Pairing of 48 active electrons in Hückel levels of a truncated icosahedron: quasi-spin bounds

Above a frozen core, the model keeps six levels (g_u, g_g+h_g, h_u, t_1u, t_1g, h_g) at ε = 0, 0.56, 0.94, 1.7, 1.94, 2.86 (in model units), with room for Ω = 4, 9, 5, 3, 3, 5 time-reversed pairs. All 48 electrons are paired (seniority 0). With p_j pairs in level j, and S₊ = Σ S_j₊ creating a pair in any state,
H = 1.12 p₂ + 1.88 p₃ + 3.4 p₄ + 3.88 p₅ + 5.72 p₆ − G S₊S₋, G = 0.1.
Bound the lowest energy E in this sector.

Bounds are rounded outwards (lower ones down, upper ones up), and the terms that go into them to the safe side. Gaps come from the printed numbers, unless stated otherwise.

The levels are quasi-spins 2, 9/2, 5/2, 3/2, 3/2, 5/2, with S_j₊S_j₋ = p_j(Ω_j − p_j + 1). The Fermi sea p = (4, 9, 5, 3, 3, 0) gives E ≤ 41.32 − 0.1·(4·1 + 9·1 + 5·1 + 3·1 + 3·1) = 38.92. The total quasi-spin is ≤ 29/2, so its Casimir gives S₊S₋ ≤ 24·6 = 144 and E ≥ 41.32 − 0.1·144 = 26.92. The state φ that attains 144 fills each level to 24/29, and has energy (24/29)·69.92 − 14.4 ≤ 43.465.

Hole pairs as bosons. The full levels have Σ 2ε_jΩ_j = 69.92, and S₊S₋ = S₋S₊ + 19. Since Ω_j − p_j ≥ S_j₋S_j₊/Ω_j, Cauchy–Schwarz shows that each of the 5 missing pairs takes away at most z, for any z > 5.72 with G Σ Ω_j/(z − 2ε_j) ≤ 1. At z = 6.7523 that sum is 0.1·(4/6.7523 + 9/5.6323 + 5/4.8723 + 3/3.3523 + 3/2.8723 + 5/1.0323) < 1, so E ≥ 69.92 − 1.9 − 5·6.7523 ≥ 34.258.

Two-level pieces. Write H as a sum of five pieces, each with one step of the spectrum and a share of G, so that E is at least the sum of their minima. With q pairs above level k, a piece is tridiagonal in q, for two quasi-spins that Perron–Frobenius makes maximal.
k | piece | quasi-spins | q | lowest ≥
1 | 1.12 q − 0.001 S₊S₋ | 2, 25/2 | 20 to 24 | 22.2756
2 | 0.76 q − 0.005 S₊S₋ | 13/2, 8 | 11 to 16 | 7.9386
3 | 1.52 q − 0.03 S₊S₋ | 9, 11/2 | 6 to 11 | 7.0107
4 | 0.48 q − 0.012 S₊S₋ | 21/2, 4 | 3 to 8 | 0.7404
5 | 1.84 q − 0.052 S₊S₋ | 12, 5/2 | 0 to 5 | −2.0604
Piece 1 has diagonal (22.276, 23.409, 24.546, 25.687, 26.832) and off-diagonal −0.001·(√420, √528, √414, √192). Shifted by −22.2756, its pivots are 0.000400, 0.0834, 2.26, 3.41, 4.6 > 0.
Piece 2 has diagonal (7.965, 8.7, 9.455, 10.23, 11.025, 11.84) and off-diagonal −0.005·(√780, √1248, √1386, √1200, √720). Shifted by −7.9386, its pivots are 0.0264, 0.0228, 0.146, 2.05, 3.07, 3.9 > 0.
Piece 3 has diagonal (7.5, 8.57, 9.76, 11.07, 12.5, 14.05) and off-diagonal −0.03·(√630, √1088, 36, √1200, √770). Shifted by −7.0107, its pivots are 0.489, 0.401, 0.304, 0.227, 0.733, 6.1 > 0.
Summing all five, E ≥ 35.904.

Barta. No off-diagonal element of H is positive, so E is at least the least local energy Hψ/ψ of any ψ > 0. With the amplitude Π x_j^p_j on each placement of the 24 pairs, Hψ/ψ = Σ 2ε_j p_j − G[24 + (Σ p_j/x_j)(Σ (Ω_j − p_j) x_j)]. For x = 1, 0.834, 0.721, 0.497, 0.426, 0.153, the five lowest of the 239 fillings p and the highest are
(4, 9, 5, 3, 3, 0): 41.32 − 0.1·(24 + 34.8047·0.765) ≥ 36.257
(4, 9, 5, 1, 0, 5): 51.48 − 0.1·(24 + 56.418·2.272) ≥ 36.261
(4, 9, 5, 0, 1, 5): 51.96 − 0.1·(24 + 56.7534·2.343) ≥ 36.262
(4, 4, 5, 3, 3, 5): 64.32 − 0.1·(24 + 61.4892·4.17) ≥ 36.279
(4, 5, 4, 3, 3, 5): 63.56 − 0.1·(24 + 61.3013·4.057) ≥ 36.290
(1, 9, 5, 3, 3, 3): 58.48 − 0.1·(24 + 51.4125·3.306) ≥ 39.083
So E ≥ 36.257.

Cauchy–Schwarz. Here the hole ordering S₊S₋ = S₋S₊ + 19 does better. With weights w = 0.07, 0.194, 0.129, 0.127, 0.16, 0.32 of sum 1, S₋S₊ ≤ Σ S_j₋S_j₊/w_j, so H ≥ Σ f_j(p_j) − 1.9 with convex f_j:
f₁ = −(0.1/0.07)(p + 1)(4 − p), increments −2.857, 0, 2.857, 5.714
f₂ = 1.12 p − (0.1/0.194)(p + 1)(9 − p), increments −2.488, −1.457, −0.426, 0.605, …, 5.759
f₃ = 1.88 p − (0.1/0.129)(p + 1)(5 − p), increments −0.446, 1.105, 2.655, 4.206, 5.756
f₄ = 3.4 p − (0.1/0.127)(p + 1)(3 − p), increments 2.613, 4.187, 5.762
f₅ = 3.88 p − (0.1/0.16)(p + 1)(3 − p), increments 3.255, 4.505, 5.755
f₆ = 5.72 p − (0.1/0.32)(p + 1)(5 − p), increments 4.783, 5.408, 6.033, 6.658, 7.283
The 24 smallest increments end at 5.756 (next: 5.759) and give p = (4, 8, 5, 2, 3, 2), so E ≥ 0 + 4.3208 + 9.4 + 4.4377 + 11.64 + 8.6275 − 1.9 ≥ 36.526.

The projected BCS state (S₁₊ + 0.8 S₂₊ + 0.67 S₃₊ + 0.41 S₄₊ + 0.33 S₅₊ + 0.11 S₆₊)²⁴|0⟩/24! has a squared norm of about 2.08×10⁻⁸, the t²⁴ coefficient of (1 + t)⁴ (1 + 0.64 t)⁹ (1 + 0.4489 t)⁵ (1 + 0.1681 t)³ (1 + 0.1089 t)³ (1 + 0.0121 t)⁵. It has ⟨p⟩ ≈ 3.92, 8.71, 4.77, 2.65, 2.48, 1.48 and, from unrounded values, Σ 2ε_j⟨p_j⟩ ≤ 45.81866 and ⟨S₊S₋⟩ ≥ 84.43848, so E ≤ 45.81866 − 0.1·84.43848 ≤ 37.3749. Barta's least and greatest local energies Hψ/ψ for a converged ψ > 0 (239 components, 30 ms) give 37.3422 ≤ E ≤ 37.3423, with ⟨p⟩ ≈ 3.92, 8.72, 4.78, 2.67, 2.52, 1.39. That upper bound is a gain of 1.5777 on the sea, of which this projected state misses 2.1%.

The column G = 0.1 gives the gap from each lower bound above to 37.3423, as a share of that gain. The other two use their own gains, and retuned, unrounded bounds.
method | G = 0.025 | G = 0.1 | G = 0.4 | time
Casimir | 11034% | 661% | 46% | <1 ms
bosons | 2.9% | 195% | 25% | 0.2 s
two-level pieces | 146% | 91% | 2.4% | 0.3 s
Barta | 354% | 69% | 0.86% | 70 ms
Cauchy–Schwarz | 0.15% | 52% | 22% | 70 ms